Quantum free energy of scalar vibrations on the king's-move lattice with two types of bond at T = 1/2

The infinite king's-move lattice has a site at each integer (r₁,r₂). Sites that differ by (1,0), (1,−1) or (1,1) share a bond of type 1, and those that differ by (0,1) share a bond of type 2. Each site has one displacement u, with mass 1. Bonds have energy ½κ(u − u′)², with κ = 1 on type 1 and 2 on type 2. With ħ and Boltzmann's constant 1, bound W, the excess of the quantum over the classical free energy per mode.

Bounds are rounded outwards (lower ones down, upper ones up), and the gaps between them come from the printed numbers.

W is the mean of g = T ln(sinh y/y), y = √x, over the eigenvalues x = ω² of D, the matrix of force constants. As a sum of T ln(1 + x/ν²) over Matsubara frequencies ν, g(x) has derivatives of alternating sign. The largest absolute row sum of D is 20, so x ≤ 20.

Summing the squares in a row of Dᵏ gives the diagonal of D²ᵏ.
D²: 10² + 2×2² + 6×1² = 114; D⁴: 114² + 2×36² + 4×16² + 2×12² + 2×6² + 4×4² + 2×3² + 4×2² + 4×1² = 17074; D⁶: 1372² + 2×552² + 4×234² + 2×156² + 2×105² + 4×99² + 2×66² + 4×36² + 2×20² + 4×18² + 4×15² + 2×7² + 8×6² + 4×3² + 4×1² = 2838060.

For k = 0, 1, …, the moments mₖ = ⟨xᵏ⟩ begin 1, 10, 114, 1372, 17074, 217860, 2838060, 37649160. The means of (20 − x)xᵏ begin 10, 86, 908, 10366, 123620, 1519140.

A Gauss, Radau or Lobatto rule replaces the spectrum by a few weighted nodes with the same moments up to order K, fixing none, one or both ends of x's range as nodes. The others are the roots of a polynomial that is orthogonal under the weight which vanishes at those ends. The rule integrates a Hermite interpolant of g, whose remainder has one sign, so rules with a node at 0 give lower bounds and the others upper bounds.
K = 1: Lobatto gives (1/2) g(0) + (1/2) g(20), so W ≥ 0.570.
   Gauss gives g(10), so W ≤ 0.659.
K = 2: Radau gives (7/57) g(0) + (50/57) g(57/5), so W ≥ 0.6426.
   Radau gives (50/57) g(43/5) + (7/57) g(20) ≈ 0.5091 + 0.1401, so W ≤ 0.6492.
K = 3: Lobatto gives (421/4540) g(0) + 0.8627 g(454/43) + (181/4060) g(20) ≈ 0 + 0.5936 + 0.0508, so W ≥ 0.6444.
   Gauss, from the roots of 7x² − 116x + 362, gives 0.29174 g((58 − √830)/7) + 0.70826 g((58 + √830)/7) ≈ 0.09014 + 0.55550, so W ≤ 0.6457.
K = 4: Radau, from the roots of 181x² − 3583x + 16013, gives 0.05102 g(0) + 0.375970 g(6.81613) + 0.5730087 g(12.97945) ≈ 0 + 0.179068 + 0.466179, so W ≥ 0.64524.
   Radau, from the roots of 421x² − 6393x + 16753, gives 0.228944 g(3.36714) + 0.75680 g(11.818) + 0.01426 g(20) ≈ 0.05827 + 0.57091 + 0.01626, so W ≤ 0.64544.
K = 5: Lobatto, from the roots of 16753x² − 304748x + 1198251, gives 0.04114 g(0) + 0.29545105 g(5.7486269) + 0.65713761 g(12.442025) + 0.00627196 g(20) ≈ 0 + 0.1213858 + 0.5167647 + 0.0071531, so W ≥ 0.645303.
   Gauss, from the roots of 817x³ − 20550x² + 144813x − 226354, gives 0.13991 g(2.1779) + 0.472485 g(9.30775) + 0.3876036 g(13.66735) ≈ 0.023769 + 0.292952 + 0.328624, so W ≤ 0.645345.
K = 6: Radau, from the roots of 113177x³ − 3251221x² + 28067506x − 67140457, gives 0.02719 g(0) + 0.18070 g(3.9534) + 0.5392323 g(10.54994) + 0.2528728 g(14.22356) ≈ 0 + 0.053212 + 0.370816 + 0.221300, so W ≥ 0.645328.
   Radau, from the roots of 3763x³ − 87469x² + 557934x − 756773, gives 0.117702 g(1.85048) + 0.372985 g(8.29978) + 0.5067878 g(13.09422) + 0.0025256 g(20) ≈ 0.017147 + 0.210088 + 0.415222 + 0.002880, so W ≤ 0.645337.

Gaps are relative to the last row's midpoint, W ≈ 0.645.
K | W ≥ | W ≤ | gap/W
6 | 0.6453284 | 0.6453365 | 0.0013%
7 | 0.6453305 | 0.6453323 | 0.00028%
8 | 0.64533159 | 0.64533194 | 5.4×10⁻⁵%
These rules and 20 exact moments took 0.04 s. The Wigner–Kirkwood series begins 5/6 − 19/60 + 98/405 − 8537/37800 ≈ 0.5328. At K = 8, knowing only x ≤ 40 gives W ≤ 0.64533207, and having no ceiling W ≤ 0.64533225, which multiply the gap by 1.4 and 1.9.

The derivatives of √x and ln x alternate too, so the K = 8 rules put the zero-point energy per mode at 1.5353 ≤ ⟨ω⟩/2 ≤ 1.5390. For the classical free energy T⟨ln(ω/T)⟩ they give only the upper bound 0.8880, since the lower rule has a node at ω = 0.